Band minimum with anisotropic spin–orbit coupling, in a centred rectangular lattice with plane group cm

A spin-½ particle in the infinite plane has H = p² + 0.6 p₁σy − 0.3 p₂σx + V, where p₁ and p₂ are the components of −i∇ along ∇x and across it (on the side of ∇y), and

V = −C₁ + 0.6 C₂ − 0.3 C₃
C₁ = cos x sin y
C₂ = cos 2y
C₃ = sin 2y

The coordinates are the phases bᵢ·r of the conventional cell's reciprocal basis, so ∇² = ∂x² + 0.75∂y², with energies in units of ħ²b₁²/2m. Reciprocal vectors G = (h, j) have integer entries with h + j even, and |G|² = h² + 0.75j². Bound its least energy E₁ over all Bloch vectors.

Bounds are rounded outwards (lower ones down, upper ones up), and squared distances are rounded up. Percentages come from the printed numbers.

Term by term V ≥ −(1×1 + 0.6×1 + 0.3×1) = −1.9, and subdividing the cell proves V ≥ v = −1.66. First bound E₀, the least energy of p² + V, whose eigenfunction is positive and so fully symmetric.

function | t = p² | mean square
f₁ = 1 | 0 | 1
f₂ = cos x cos y | 1.75 | 1/4
f₃ = cos x sin y | 1.75 | 1/4
f₄ = cos 2y | 3 | 1/2
f₅ = sin 2y | 3 | 1/2
f₆ = cos 2x | 4 | 1/2
f₇ = cos 2x cos 2y | 7 | 1/4
f₈ = cos x cos 3y | 7.75 | 1/4
f₉ = cos x sin 3y | 7.75 | 1/4

C₁f₁ = f₃
C₂f₁ = f₄
C₃f₁ = f₅
Vf₁ = −f₃ + 0.6 f₄ − 0.3 f₅
C₁f₃ = (1/4) f₁ − (1/4) f₄ + (1/4) f₆ − (1/4) f₇
C₂f₃ = −(1/2) f₃ + (1/2) f₉
C₃f₃ = (1/2) f₂ − (1/2) f₈
Vf₃ = −0.25 f₁ − 0.15 f₂ − 0.3 f₃ + 0.25 f₄ − 0.25 f₆ + 0.25 f₇ + 0.15 f₈ + 0.3 f₉

Orthogonal to f₁ and f₃, p² + V ≥ t + v ≥ 1.75 − 1.66 = 0.09. So E = −0.35 is a lower bound if the Schur complement of p² + V − E on f₁ and f₃ is nonnegative. Each other function lowers that by at most the product of its couplings over t + v − E, which leaves [[a, b], [b, c]], with
a = 0.35 − 0.225/1.69 ≥ 0.2168
c = 0.45 − 0.005625/0.44 − 0.03125/1.69 − 0.03125/2.69 − 0.015625/5.69 − 0.028125/6.44 ≥ 0.3999
|b| = |−0.25 − 0.075/1.69| ≤ 0.2944
As a > 0 and ac ≥ b², E₀ ≥ −0.35. From above, f₁ + u f₃ has energy (−0.5 u + 0.3625 u²)/(1 + 0.25 u²), and u = 0.62 gives E₀ ≤ −0.155. More functions give −0.25893 ≤ E₀ ≤ −0.25892.

Without V the least energy is min [p² − 0.6 |p|] = −0.09, so E₁ ≥ −1.7500. Multiplying the minimizing spinor plane wave by that eigenfunction gives E₁ ≤ E₀ − 0.09 ≤ −0.3489. Completing squares, H = (p₁ + 0.3σy)² + (p₂ − 0.15σx)² − 0.1125 + V. A gauge field, even a matrix one, can't bring the kinetic energy below that of the spinor's modulus, so this diamagnetic inequality gives E₁ ≥ E₀ − 0.1125 ≥ −0.3715. Or give a share s of p² to the spin terms and the rest to V, and add the two parts' least energies. These rows include the best of s = 0.1, 0.2, …, 0.9:

s | spin part ≥ | lattice part ≥ | E₁ ≥
0.2 | −0.4500 | −0.3271 | −0.7771
0.4 | −0.2250 | −0.4321 | −0.6571
0.6 | −0.1500 | −0.5992 | −0.7492

V's symmetries, with the spin turned to match, and time reversal leave 1/4 of the zone, a quadrilateral with corners Γ = (0, 0), (0, 1), (7/8, 0) and (1/8, 1). Keep 82 spinor waves, and use H ≥ p² − 0.6 |p| − 1.66 on the rest, with |p| ≥ |G| − max |k|, in a Schur complement at energy 0.8, to get a lower matrix. Cut the domain into cells, and let μ be the lower matrix's least eigenvalue at k, which is at most the lowest band there. For any point c, μ − |k − c|² is concave in k, so its least value at the corners bounds the whole cell. With rounded entries, eight triangles give E₁ ≥ −0.3778:

corners | μ there | c | squared distance to c | least difference
Γ, (0, 1/2), (1/16, 1/2) | −0.2934, −0.2684, −0.2686 | (0.03, 0.22) | 0.0372, 0.0597, 0.0599 | −0.3306
Γ, (7/16, 0), (1/4, 1/4) | −0.2934, −0.3430, −0.3300 | (0.28, 0.02) | 0.0787, 0.0252, 0.0406 | −0.3721
Γ, (1/2, 1/2), (1/16, 1/2) | −0.2934, −0.2306, −0.2686 | (0.21, 0.21) | 0.0772, 0.1472, 0.0849 | −0.3778
(0, 1/2), (0, 1), (1/16, 1/2) | −0.2684, −0.1339, −0.2686 | (0.03, 0.57) | 0.0046, 0.1396, 0.0048 | −0.2735
(1/16, 1/2), (0, 1), (1/8, 1) | −0.2686, −0.1339, −0.1776 | (0.08, 0.63) | 0.0130, 0.1091, 0.1047 | −0.2823
(1/16, 1/2), (1/2, 1/2), (1/8, 1) | −0.2686, −0.2306, −0.1776 | (0.24, 0.6) | 0.0391, 0.0751, 0.1333 | −0.3109
(1/4, 1/4), (7/16, 0), (1/2, 1/2) | −0.3300, −0.3430, −0.2306 | (0.37, 0.12) | 0.0271, 0.0154, 0.1252 | −0.3584
(7/16, 0), (7/8, 0), (1/2, 1/2) | −0.3430, −0.1776, −0.2306 | (0.47, 0.1) | 0.0086, 0.1716, 0.1209 | −0.3516

Ritz's value at about (0.301, 0), found by the bisection below, gives E₁ ≤ −0.355559. The slack is the distance to the best upper bound, as a share of E₀ − E₁ ≈ 0.0966. Now bisect the worst cell repeatedly, each half keeping its parent's bound if that is better. Here the corner values and distances aren't rounded.

method | E₁ ≥ | slack | time
diamagnetic | −0.3715 | 17% | –
sharing, s = 0.4 | −0.6571 | 312% | –
two triangles | −0.5347 | 185% | 17 ms
eight triangles | −0.3736 | 19% | 0.1 s
30 triangles | −0.355572 | 0.013% | 0.4 s

So −0.355572 ≤ E₁ ≤ −0.355559. At Γ the band is at least −0.2934, so the minimum isn't there. The spin terms gain between 1.07 and 1.08 times what they do without V. At other couplings:

spin–orbit terms times | E₀ − E₁ | without V | a near-best k
0.5 | [0.0241, 0.0242] | 0.0225 | (0.15, 0)
1 | [0.0966, 0.0967] | 0.0900 | (0.30, 0)
1.5 | [0.2174, 0.2175] | 0.2025 | (0.46, 0)